A stack of three layers of electrons

Fermions with the Coulomb interaction fill parallel planes, each with density 1/(πr_s²) and a neutralizing background in that plane, with no tunnelling. In Hartree units, we bound the ground-state energy per particle, ε, for d = 15, 50 and 80.

Layer | Height z | Charge | r_s | Flavours | Principal masses
1 | 0 | −1 | 60 | 1 | 2
2 | d | −1 | 50 | 1 | 0.5, 4.5
3 | 2d | −1 | 30 | 4 | 2

Bounds on ε are rounded outwards (lower ones down, upper ones up). Gaps and the trial's gain come from the printed numbers.

A layer with ν flavours has kinetic energy at least t = 1/(ν m r_s²), and its Fermi sea has the exchange energy −8/(3π√ν r_s), with m the masses' geometric mean and exchange reduced by the ellipse. From above, each layer is independently a sea, a polarized sea or a crystal (a polarized determinant of Gaussians on a triangular lattice). Let x be its share of the particles.

Layer | Share x | t | Exchange | Best state | Kinetic | Potential
1 | 25/161 | 0.000139 | −0.0141 | crystal | 0.000728 | −0.01777
2 | 36/161 | 0.000267 | −0.0158 | crystal | 0.00146 | −0.02082
3 | 100/161 | 0.000139 | −0.0141 | crystal | 0.00212 | −0.03502
So Σxt = 0.00017 and ε ≤ −0.0274.

From below (Onsager, Lieb–Narnhofer), smear each charge of layer i, and its background, over a ball of radius Rᵢ, and let zᵢⱼ be the layers' distances. By Newton's theorem that can only lower repulsion. The smeared energy is positive, once the self-energies 3x/(5R) are added. A sheet's potential is −2πn|z|, so unsmearing the backgrounds costs xᵢ⟨|zᵢⱼ + h − h′| − zᵢⱼ⟩/r_s,j² for each ordered pair of layers, h and h′ being heights in their balls. Within a layer that's 18xR/(35r_s²). For hollow shells 3/5 and 18/35 become 1/2 and 2/3.

d = 15 | 1 | 2 | 3
R | 34 | 29 | 28
R/r_s | 0.57 | 0.58 | 0.93
self-energy | 0.00274 | 0.00463 | 0.01331
own background | 0.00075 | 0.00133 | 0.00994
The overlap 2–3 (29 + 28 > 15) costs 0.00207, 1–2 (34 + 29 > 15) costs 0.00066 and 1–3 (34 + 28 > 30) costs 0.00032. So ε ≥ 0.00017 − 0.02068 − 0.01202 − 0.00305, which certifies −0.0356.

d = 50 | 1 | 2 | 3
R | 54 | 45 | 32
R/r_s | 0.90 | 0.90 | 1.1
self-energy | 0.00173 | 0.00298 | 0.01165
own background | 0.00120 | 0.00207 | 0.01136
The overlap 1–2 (54 + 45 > 50) costs 0.00015 and 2–3 (45 + 32 > 50) costs 0.00010. So ε ≥ 0.00017 − 0.01636 − 0.01463 − 0.00025, which certifies −0.0311.

d = 80 | 1 | 2 | 3
R | 62 | 53 | 32
R/r_s | 1.0 | 1.1 | 1.1
self-energy | 0.00150 | 0.00253 | 0.01165
own background | 0.00138 | 0.00244 | 0.01136
The overlap 1–2 (62 + 53 > 80) costs 0.00002. The remaining overlap 2–3 costs less than 0.00001. So ε ≥ 0.00017 − 0.01568 − 0.01518 − 0.00003, which certifies −0.0308.

ε ≥ | d = 15 | d = 50 | d = 80
equal shells | −0.0374 (R = 23) | −0.0331 (R = 30) | −0.0330 (R = 30)
unequal shells | −0.0373 | −0.0323 | −0.0320
unequal balls | −0.0356 | −0.0311 | −0.0308
best gap/0.0276, the trial's gain over Σxt | 30% | 13% | 12%